Random springs in a harmonic triangular superlattice: the zero-point energy

Atoms of mass 1 (A) and 4 (B) on the infinite triangular superlattice (a triangular lattice with A on one of its three sublattices and B on the others) have one displacement x each. An A site (1/3 of all) has 6 AB bonds, and a B site has 3 AB bonds and 3 BB bonds. A bond costs ½K(x_i − x_j)², with K = 1 (AB) and 2 (BB). Independently, with probability 3/4, each bond has its stiffness multiplied by 1/4.
Bound the quantum ground-state energy per atom, e, with ħ = 1.

Bounds and ranges, including those in percent, are rounded outwards (lower ends down, upper ends up). Gaps and other percentages come from the printed bounds.

Let ξ = 1 or 1/4 be the factor on a bond's stiffness, so that ξ_k = ⟨ξᵏ⟩ = 7/16, 19/64, 67/256, 259/1024. With D the force-constant matrix in mass-weighted coordinates, e = ½ tr √D per atom. This is 0.88106 to 0.88109 if every ξ = 1, and 0.44053 to 0.44055 if every ξ = 1/4. It is jointly concave in the ξ's and, as a trace norm, jointly convex in their square roots. By Jensen's inequality, the uniform crystal with ξ = 7/16 gives e ≤ 0.5828, and that with ξ = 25/64 = ⟨√ξ⟩² gives e ≥ 0.5506. The latter is also the energy of two pure domains, up to rounding.

At most μ₀ = 1 mode per atom can have ω > 0. The moments μ_k = tr Dᵏ per atom are sums over closed walks on the springs. Staying on one has the weight K(1/m_i + 1/m_j), and stepping to another at the same atom ±K/m. Using one bond j times brings a factor ξ_j:
μ₁ = (7/2)ξ₁ = 49/32
μ₂ = (33/8)ξ₂ + (51/4)ξ₁² = 3753/1024
μ₃ = (157/32)ξ₃ + (93/2)ξ₁ξ₂ + (679/16)ξ₁³ = 712857/65536
μ₄ = (753/128)ξ₄ + (303/4)ξ₁ξ₃ + (3087/64)ξ₂² + (10129/32)ξ₁²ξ₂ + (893/8)ξ₁⁴ ≈ 36.48861

Now 2e sums ω over the modes, and μ_k sums ω²ᵏ. By Hölder's inequality, e ≤ ½√(μ₀μ₁) ≤ 0.6188 and e ≥ ½√(μ₁³/μ₂) ≥ 0.4948. Polynomials that are nonnegative for ω ≥ 0 and have no odd power beyond ω, summed over the modes, do better:
(ω − 1)²(ω − 2)²(ω² + 6ω + 11) = ω⁶ − 12ω⁴ + 75ω² − 108ω + 44 ≥ 0, so 216e ≤ 44μ₀ + 75μ₁ − 12μ₂ + μ₃, or e ≤ 0.5822.
ω(ω − 1)²(ω − 2)²(11ω³ + 66ω² + 139ω + 108) = 11ω⁸ − 114ω⁶ + 411ω⁴ − 740ω² + 432ω ≥ 0, so 864e ≥ 740μ₁ − 411μ₂ + 114μ₃ − 11μ₄, or e ≥ 0.5386.

Such polynomials with n double roots need the moments up to μ_2n, and the best roots are Gauss nodes. The moments are exact, from an expansion in the fluctuations of ξ with the listed number of terms.
n | μ_2n/μ_(2n−1) | terms | e ≥ | e ≤ | gap/upper bound | seconds from n − 1 to n
2 | 3.35 | 446 | 0.545 | 0.581 | 6.2% | 0.005
3 | 3.87 | 4791 | 0.5595 | 0.5743 | 2.6% | 0.02
4 | 4.24 | 49170 | 0.5648 | 0.5726 | 1.4% | 0.2
5 | 4.54 | 487887 | 0.5671 | 0.5718 | 0.82% | 2
In all, 0.5671 ≤ e ≤ 0.5718.

The random mixture lies 2.9% to 3.9% above two pure domains. At other probabilities, with n = 4:
probability | μ₁ | μ₂ | e ≥ | e ≤ | excess over domains
0.1 | 3.2375 | 14.6475 | 0.8415 | 0.8465 | 0.5% to 1.2%
0.25 | 2.84375 | 11.575 | 0.7843 | 0.7900 | 1.7% to 2.5%
0.5 | 2.1875 | 7.171875 | 0.6806 | 0.6876 | 2.9% to 4.1%
0.9 | 1.1375 | 1.99125 | 0.4894 | 0.4963 | 0.9% to 2.5%